The lowest band of a two-dimensional electron in a reversing magnetic field

H = −∂²/∂x² + (−i∂/∂y − A(x))² + V(x) acts in the continuum plane. The field B = A′ is −1 for x < 0, −0.5 for 0 < x < 2, 0 for 2 < x < 3 and 1 for x > 3, and A(0) = 0. V is −0.5 for 0 < x < 2 and −0.5 for 2 < x < 3, and otherwise 0. Enclose E, the bottom of the spectrum.

Bounds are rounded outwards (lower ones down, upper ones up), and the least values of G and the parabolas' minima are rounded down. Gaps come from the printed numbers.

Here A = −x, −½x, −1 and x − 4 in turn. For ψ = e^(iky)f(x), the potential for f is (A − k)² + V, with lowest level E(k). The commutator of the two velocities gives H ≥ B + V ≥ −1. Keeping some kinetic energy, H ≥ −0.99∂²/∂x² − 0.1B + V, a potential with steps 0.1, −0.45, −0.5 and −0.1 whose spectrum starts above −0.226.

From above, take f = 5 + 4x − x² on −1 < x < 5, and 0 elsewhere.
x | ∫f² | ∫f′² | ∫Af² | ∫A²f²
−1 to 0 | 46/5 | 76/3 | 73/30 | 106/105
0 to 2 | 602/5 | 32/3 | −1051/15 | 5198/105
2 to 3 | 376/5 | 4/3 | −376/5 | 376/5
3 to 5 | 272/5 | 104/3 | −352/15 | 2032/105
The best k is ⟨A⟩ ≈ −0.64159, with energy 0.2778 + 0.5597 − 0.4116 − 0.3773 (the last from V), so E ≤ 0.049.

At k = −0.7, for any continuous F, expanding ∫(f′ + Ff)² ≥ 0 bounds E(k) by the least of G = F′ − F² + (A + 0.7)² + V.
x | F | G | least
below 0 | −1.12 + 0.8x | 0.0356 + 0.392x + 0.36x² | −0.072
0 to 0.25 | −1.12 + 1.16x | −0.1044 + 1.8984x − 1.0956x² | −0.105
0.25 to 0.5 | −1.02 + 0.76x | −0.2904 + 0.8504x − 0.3276x² | −0.099
0.5 to 0.75 | −0.94 + 0.6x | −0.2936 + 0.428x − 0.11x² | −0.108
0.75 to 1 | −0.91 + 0.56x | −0.2781 + 0.3192x − 0.0636x² | −0.075
1 to 1.25 | −0.83 + 0.48x | −0.2189 + 0.0968x + 0.0196x² | −0.103
1.25 to 1.5 | −0.78 + 0.44x | −0.1784 − 0.0136x + 0.0564x² | −0.108
1.5 to 1.75 | −0.78 + 0.44x | −0.1784 − 0.0136x + 0.0564x² | −0.072
1.75 to 2 | −0.64 + 0.36x | −0.0596 − 0.2392x + 0.1204x² | −0.110
2 to 2.25 | −0.64 + 0.36x | −0.4596 + 0.4608x − 0.1296x² | −0.079
2.25 to 2.5 | −0.73 + 0.4x | −0.5429 + 0.584x − 0.16x² | −0.083
2.5 to 2.75 | −0.93 + 0.48x | −0.7949 + 0.8928x − 0.2304x² | −0.083
2.75 to 3 | −1.26 + 0.6x | −1.3976 + 1.512x − 0.36x² | −0.102
3 to 3.25 | −0.3 + 0.28x | 11.08 − 6.432x + 0.9216x² | −0.090
3.25 to 3.5 | −0.56 + 0.36x | 10.9364 − 6.1968x + 0.8704x² | −0.090
above 3.5 | −1.75 + 0.7x | 8.5275 − 4.15x + 0.51x² | 0.085
So E(−0.7) ≥ −0.110, against an uncertified estimate of −0.042.

Outside −3.5 ≤ k ≤ 2.5, |A − k| ≥ 2.5 for 0 ≤ x ≤ 3. Any zero of A − k then has 2.5 magnetic lengths of uniform field on each side. Cut out with Neumann ends, that oscillator starts above 0.98|B|, and the potential is higher everywhere else, so E(k) ≥ 0.98. In between, E(k) − k² is a minimum of functions linear in k, so it's concave and lies above its chords. Fine step potentials bound E(k) at each node:
k | E(k) ≥ | parabola below E back to the last node (rounded) | its minimum
−3.5 | 7.011 | – | –
−0.8 | −0.033 | k² + 1.6911k + 0.6799 | −0.036 at −0.85
−0.69 | −0.042 | k² + 1.4082k + 0.4535 | −0.043 at −0.70
−0.6 | −0.037 | k² + 1.3456k + 0.4103 | −0.043 at −0.673
0 | 0.241 | k² + 1.0633k + 0.2410 | −0.042 at −0.53
1.1 | 0.911 | k² − 0.4909k + 0.2410 | 0.180 at 0.25
2.5 | 0.999 | k² − 3.5371k + 3.5919 | 0.464 at 1.77
The weakest stretch, −0.69 to −0.6, gives E ≥ −0.043.

Finite elements at k = −0.686 give E ≤ −0.041705. Adding nodes where the bound is weakest, with each E(k) bounded to five places:
nodes | weakest k | lower | gap/max abs(B) | seconds
2 | 0.001 | −5.3 | 5.3 | 0.9
4 | −0.78 | −0.38 | 0.34 | 2
7 | −0.67 | −0.04196 | 2.6e-4 | 3
9 | −0.68 | −0.041748 | 4.3e-5 | 3
With 9 nodes, the parabolas stay above the unrounded upper bound outside [−0.71, −0.67], so any minimizing k lies there.

At k = −0.686, ⟨x⟩ ≈ 1.81, ⟨(A − k)²⟩ ≈ 0.124 and E″ ≈ 1.5, and the regions hold 0.0282, 0.5521, 0.2997 and 0.1200 of the state (uncertified). The band dips at least 1.041 below the bulk Landau level 1.